Borromean windows of ABCD and its parts, in Gaussian wells

Particles move in the three-dimensional continuum at zero total momentum, with H = Σkᵢpᵢ² + gΣxᵢⱼ v(rᵢⱼ), p = −i∇ and v(r) = −exp(−r²). Here k = ħ²/2m is 1/10 for A, 1 for B, 1/4 for C and 1 for D, and x is 1 for AB, 0.22 for AC, 1 for AD, 0 for BC, 0.91 for BD and 0.57 for CD. For ABC, ABD, ACD, BCD and ABCD, numbered as written, bound the critical g above which H has negative spectrum. Which can be bound while none of their parts is?

Bounds are rounded outwards (lower ones down, upper ones up), which can only narrow a proved window. The table's ratios come from the printed bounds, and are also rounded outwards.

Counting nodes at zero energy shows that p² + gv first binds at g₀ ∈ [2.684, 2.6841]. So a pair binds at g₀(kᵢ + kⱼ)/x, which is in [2.952, 2.953] for AB, [4.270, 4.271] for AC, [2.952, 2.953] for AD, [5.898, 5.900] for BD and [5.885, 5.887] for CD.
If the kinetic energy T is at least Σaᵢⱼpᵢⱼ², with each pᵢⱼ conjugate to rᵢⱼ, then H ≥ 0 for g ≤ g₀ min(a/x). The naive shares (kᵢ + kⱼ)/(number of bodies − 1) drop each pair's overall motion, and Hall and Post's (kᵢ + kⱼ)(mᵢ + mⱼ)/Σm do not. Better still, take a simplex with squared edges Dᵢⱼ, put (Dⱼₗ − Dᵢₗ)/2Dᵢⱼ of each spectator's pₗ into pᵢⱼ, match T whenever pᵢ = −pⱼ and the rest vanish, and tune D until a is nearly proportional to x. Shares and their equations are exact rationals, used unrounded, and decimals of a/x are rounded down. In the other direction, a trial state has negative energy above g = ⟨T⟩/⟨−Σxv⟩.

ABC. For AB and AC, the naive a/x = (11/20, 35/44) gives 1.476, and Hall and Post's (0.8066, 49/33) gives 2.164. Better, C's motion relative to AB has the kinetic coefficient 15/44, which its own pairs can share, and that holds them unbound up to g₀ × (15/44)/0.22 ≥ 4.159. So AB's bound, 2.952, applies to ABC too.

ABD. For AB, AD and BD, the naive a/x = (11/20, 11/20, 1.098) gives 1.476, and Hall and Post's (1.008, 1.008, 0.3663) gives only 0.983. Edges D₁₂ = 29, D₁₃ = 29 and D₂₃ = 48 give p₁₂ = (p₁ − p₂)/2 + (19/58)p₃, p₁₃ = (p₁ − p₃)/2 + (19/58)p₂ and p₂₃ = (p₂ − p₃)/2. Matching needs
a₁₂ + 0.0297 a₁₃ + (1/4) a₂₃ ≈ 1.1
0.0297 a₁₂ + a₁₃ + (1/4) a₂₃ ≈ 1.1
0.6849 a₁₂ + 0.6849 a₁₃ + a₂₃ ≈ 2
so T ≈ 0.8730 p₁₂² + 0.8730 p₁₃² + 0.8042 p₂₃². Now a/x ≥ (0.8730, 0.8730, 0.8836), and nothing binds up to 2.343. A Gaussian with ⟨r²⟩ ≈ (2.72, 2.72, 4.42) has ⟨T⟩ ≤ 1.853 and ⟨Σxv⟩ ≤ −0.5394, so its energy is negative from g = 3.436.

ACD. For AC, AD and CD, the naive a/x = (35/44, 11/20, 1.096) gives 1.476, and Hall and Post's (49/33, 0.8066, 0.7309) gives 1.961. Edges D₁₂ = 37, D₁₃ = 43 and D₂₃ = 63 give p₁₂ = (p₁ − p₂)/2 + (10/37)p₃, p₁₃ = (p₁ − p₃)/2 + (13/43)p₂ and p₂₃ = (p₂ − p₃)/2 + (1/21)p₁. Matching needs
a₁₂ + 0.0391 a₁₃ + 0.2046 a₂₃ ≈ 0.35
0.0528 a₁₂ + a₁₃ + 0.2999 a₂₃ ≈ 1.1
0.5933 a₁₂ + 0.6437 a₁₃ + a₂₃ ≈ 1.25
so T ≈ 0.2053 p₁₂² + 0.9305 p₁₃² + 0.5292 p₂₃². Now a/x ≥ (0.9333, 0.9304, 0.9284), and nothing binds up to 2.491. A Gaussian with ⟨r²⟩ ≈ (2.45, 2.83, 4.07) has ⟨T⟩ ≤ 1.222 and ⟨Σxv⟩ ≤ −0.3352, so its energy is negative from g = 3.646.

BCD. For BD and CD, the naive a/x = (1.098, 1.096) gives 2.941, and Hall and Post's (0.7326, 1.827) gives only 1.966. Edges D₁₂ = 71, D₁₃ = 67 and D₂₃ = 42 give p₁₂ = (p₁ − p₂)/2 − (25/142)p₃, p₁₃ = (p₁ − p₃)/2 − (29/134)p₂ and p₂₃ = (p₂ − p₃)/2 − (1/21)p₁. Matching needs
a₁₂ + 0.5133 a₁₃ + 0.2999 a₂₃ ≈ 1.25
0.4571 a₁₂ + a₁₃ + 0.2046 a₂₃ ≈ 2
0.1049 a₁₂ + 0.0804 a₁₃ + a₂₃ ≈ 1.25
so T ≈ 0.01026 p₁₂² + 1.769 p₁₃² + 1.107 p₂₃². Now a/x ≥ (1.943, 1.941), and nothing binds up to 5.209. A Gaussian with ⟨r²⟩ ≈ (3.87, 3.31, 2.66) has ⟨T⟩ ≤ 2.151 and ⟨Σxv⟩ ≤ −0.2820, so its energy is negative from g = 7.628.

ABCD. For AB, AC, AD, BD and CD, the naive a/x = (11/30, 0.5303, 11/30, 0.7326, 0.7309) gives 0.984, and Hall and Post's (0.7562, 1.392, 0.7562, 0.2747, 0.6853) gives only 0.737. Edges D₁₂ = 116, D₁₃ = 100, D₁₄ = 93, D₂₃ = 194, D₂₄ = 175 and D₃₄ = 157 give p₁₂ = (p₁ − p₂)/2 + (47/116)p₃ + (41/116)p₄, p₁₃ = (p₁ − p₃)/2 + (39/100)p₂ + (8/25)p₄, p₁₄ = (p₁ − p₄)/2 + (59/186)p₂ + (19/62)p₃, p₂₃ = (p₂ − p₃)/2 − (4/97)p₁ − (9/194)p₄, p₂₄ = (p₂ − p₄)/2 − (23/350)p₁ − (37/350)p₃ and p₃₄ = (p₃ − p₄)/2 − (7/314)p₁ − (19/314)p₂. Matching needs
a₁₂ + 0.0121 a₁₃ + 0.0334 a₁₄ + 0.2929 a₂₃ + 0.3200 a₂₄ + 0.0015 a₃₄ ≈ 1.1
0.0090 a₁₂ + a₁₃ + 0.0375 a₁₄ + 0.2105 a₂₃ + 0.0016 a₂₄ + 0.2728 a₃₄ ≈ 0.35
0.0215 a₁₂ + 0.0324 a₁₃ + a₁₄ + (2.7×10⁻⁵) a₂₃ + 0.1886 a₂₄ + 0.2282 a₃₄ ≈ 1.1
0.8193 a₁₂ + 0.7921 a₁₃ + 0.00012 a₁₄ + a₂₃ + 0.3669 a₂₄ + 0.3142 a₃₄ ≈ 1.25
0.7284 a₁₂ + 0.0049 a₁₃ + 0.6678 a₁₄ + 0.2985 a₂₃ + a₂₄ + 0.1932 a₃₄ ≈ 2
0.0027 a₁₂ + 0.6724 a₁₃ + 0.6504 a₁₄ + 0.2058 a₂₃ + 0.1555 a₂₄ + a₃₄ ≈ 1.25
so T ≈ 0.8275 p₁₂² + 0.1811 p₁₃² + 0.8273 p₁₄² + 0.005086 p₂₃² + 0.7516 p₂₄² + 0.4701 p₃₄². Now a/x ≥ (0.8274, 0.8229, 0.8273, 0.8259, 0.8247), and nothing binds up to 2.208. A Gaussian with ⟨r²⟩ ≈ (2.86, 2.56, 2.48, 4.84, 4.37, 4.01) has ⟨T⟩ ≤ 2.216 and ⟨Σxv⟩ ≤ −0.6812, so its energy is negative from g = 3.254.

Sums of correlated Gaussians (their number and time in brackets) give upper bounds. A cluster also has negative spectrum once any part of it does, which gives the better upper bound 2.953 for ABC (from AB). The last column is the critical g relative to the g at which one of the cluster's pairs first binds, so it is at most 1.
cluster | critical g ≥ | ≤, small basis | ≤, large basis | ratio
ABC | 2.952 | 2.966 (8, 0.1 s) | 2.956 (32, 0.5 s) | [0.999, 1.000]
ABD | 2.343 | 2.793 (8, 0.2 s) | 2.745 (32, 0.8 s) | [0.793, 0.930]
ACD | 2.491 | 2.954 (8, 0.1 s) | 2.917 (32, 0.8 s) | [0.843, 0.989]
BCD | 5.209 | 5.868 (8, 0.1 s) | 5.750 (32, 0.8 s) | [0.884, 0.978]
ABCD | 2.208 | 2.749 (10, 0.3 s) | 2.694 (48, 3.1 s) | [0.747, 0.913]
ABC has exactly the critical g of AB, and so no window. ABD is bound with no bound part for 2.745 < g ≤ 2.952. ACD is bound with no bound part for 2.917 < g ≤ 2.952. BCD is bound with no bound part for 5.750 < g ≤ 5.885. ABCD has negative spectrum before any pair does, but ABD is only excluded up to 2.343, so which of them binds first is undecided.